58 particles with the Riesz repulsion 1/r⁶ in a periodic 2D cell

58 identical classical particles lie in a periodic cell of area 58, which is a 60° rhombus. They and their images interact by v(r) = 1/r⁶. Enclose e₀, the least value of the energy per particle e.

Bounds, including those on the frustration, are rounded outwards (lower ones down, upper ones up). Gaps come from the printed bounds.

The edges are 8.184, 8.184, and the wave exp(2πik·x) with indices (n₁ n₂) has k² = q/50.229, where q = n₁² + n₂² − n₁n₂. Take Ewald's split v = s + w with s = ∫ exp(−τr²) τ² dτ/Γ(3) over τ > π, and let a hat denote the Fourier transform. Then e = b + ½ Σ s(r) + ½ Σ m ŵ(k). The first sum is over a particle's partners and images, averaged over particles, and the second over k ≠ 0, with m = |Σ exp(2πik·x)|²/3364. The constant is b = [ŵ(0) − w(0)]/2 = 1.29193. Both sums are nonnegative, so e₀ ≥ 1.291.

A Bravais lattice fits if its reciprocal basis has integer indices with determinant ±58. The best found are:
basis | q | first three r (partners) | ½ Σ s | ½ Σ m ŵ | e, at most
(8 6) (1 8) | 52, 57 | 1.017 (2), 1.065 (2), 1.155 (2) | 0.6334 | 0.2081 | 2.1335
(5 −3) (6 8) | 49, 52 | 0.988 (2), 1.017 (2), 1.346 (2) | 0.789 | 0.239 | 2.320
(1 7) (9 5) | 43, 61 | 0.925 (2), 1.102 (2), 1.293 (2) | 0.963 | 0.265 | 2.520
(7 5) (1 9) | 39, 73 | 0.881 (2), 1.206 (2), 1.23 (2) | 1.292 | 0.313 | 2.897
The best of 304 numerical descents is lower by 0.0087. A particle's nearest partners average 0.1 at 0.94, 0.21 at 0.97, 0.21 at 1.01, 5.07 at 1.03–1.14, 0.21 at 1.16 and 0.1 at 1.22, and its verified energy gives e₀ ≤ 2.1248.

Following Delsarte and Yudin, move a function g(x) = Σ g_k cos(2πk·x)/58 from the first sum to the second. Both stay nonnegative if g lies below s summed over images and g_k ≥ −ŵ(k), and the bound rises by [g₀ − g(0)]/2. Linear programs find g, and Taylor bounds on boxes prove the inequality. Gaps are relative to the 0.833 between b and the upper bound. Unused waves have g_k = 0, so their ½ Σ m ŵ is dropped, which is listed for the best trial on the same scale. The relaxed (dual) optimum can give an unused wave an impossible m ≤ −0.002, and the first with k² < 5.5 is named.
q up to | waves | lower bound | gap | dropped | violated | seconds
16 | 60 | 1.374 | 90% | 25% | m(5 3) = −0.23 | 0.1
31 | 120 | 1.726 | 48% | 24% | m(6 6) = −0.26 | 0.2
52 | 198 | 1.854 | 33% | 22% | m(9 8) = −0.093 | 0.2
112 | 420 | 2.0667 | 7.0% | under 0.1% | m(12 9) = −0.17 | 0.4
163 | 594 | 2.0739 | 6.1% | under 0.1% | m(15 8) = −0.013 | 0.8
252 | 924 | 2.0743 | 6.1% | under 0.1% | m(16 16) = −0.0033 | 0.9
So 2.0743 ≤ e₀ ≤ 2.1248.

Some waves of the best certificate, with m averaged over those related by symmetry (uncertified; 0 means zero within the solvers' tolerance):
indices | number | q | k | ŵ | ŵ + g_k | m, relaxed | m, trial
(1 1) | 6 | 1 | 0.141 | 6.89 | 11.6 | 0 | 9×10⁻⁷
(2 1) | 6 | 3 | 0.244 | 5.57 | 9.62 | 0 | 6×10⁻⁷
(2 2) | 6 | 4 | 0.282 | 5.03 | 8.79 | 0 | 1×10⁻⁵
(6 6) | 6 | 36 | 0.847 | 0.342 | 0.357 | 0 | 7×10⁻⁵
(7 4) | 12 | 37 | 0.858 | 0.317 | 0.291 | 0 | 0.0002
(7 5) | 12 | 39 | 0.881 | 0.272 | 0.224 | 0 | 0.00036
(7 6) | 12 | 43 | 0.925 | 0.201 | 0.125 | 0 | 0.0016
(8 4) | 6 | 48 | 0.978 | 0.138 | 0.032 | 0 | 0.0093
(7 7) | 6 | 49 | 0.988 | 0.128 | 0.038 | 0 | 3×10⁻⁵
(8 5) | 12 | 49 | 0.988 | 0.128 | 0.026 | 0 | 0.0087
(8 6) | 12 | 52 | 1.017 | 0.103 | 0.012 | 0 | 0.0065
(8 7) | 12 | 57 | 1.065 | 0.0710 | 0 | 0.40 | 0.41
(9 5) | 12 | 61 | 1.102 | 0.0531 | 0 | 0.048 | 0.0074
(9 6) | 12 | 63 | 1.120 | 0.0459 | 0.0023 | 0 | 0.0059
(8 8) | 6 | 64 | 1.129 | 0.0427 | 0 | 0.11 | 0.014
(9 7) | 12 | 67 | 1.155 | 0.0344 | 0.0070 | 0 | 0.014
(9 8) | 12 | 73 | 1.206 | 0.0223 | 0.014 | 0 | 0.016
(10 5) | 6 | 75 | 1.222 | 0.0193 | 0.035 | 0 | 0.0032
(10 6) | 12 | 76 | 1.230 | 0.0180 | 0.036 | 0 | 0.0022
(10 7) | 12 | 79 | 1.254 | 0.0146 | 0.036 | 0 | 0.0043
Over all waves, and from unrounded values, the trial's ½ Σ (ŵ + g_k) m is 40% of the gap, with 3% from (8 5), and its pairs' s − g is the rest.

The infinite triangular crystal has e = 2.07063. This cell provably frustrates it, by between 0.0036 and 0.055 per particle.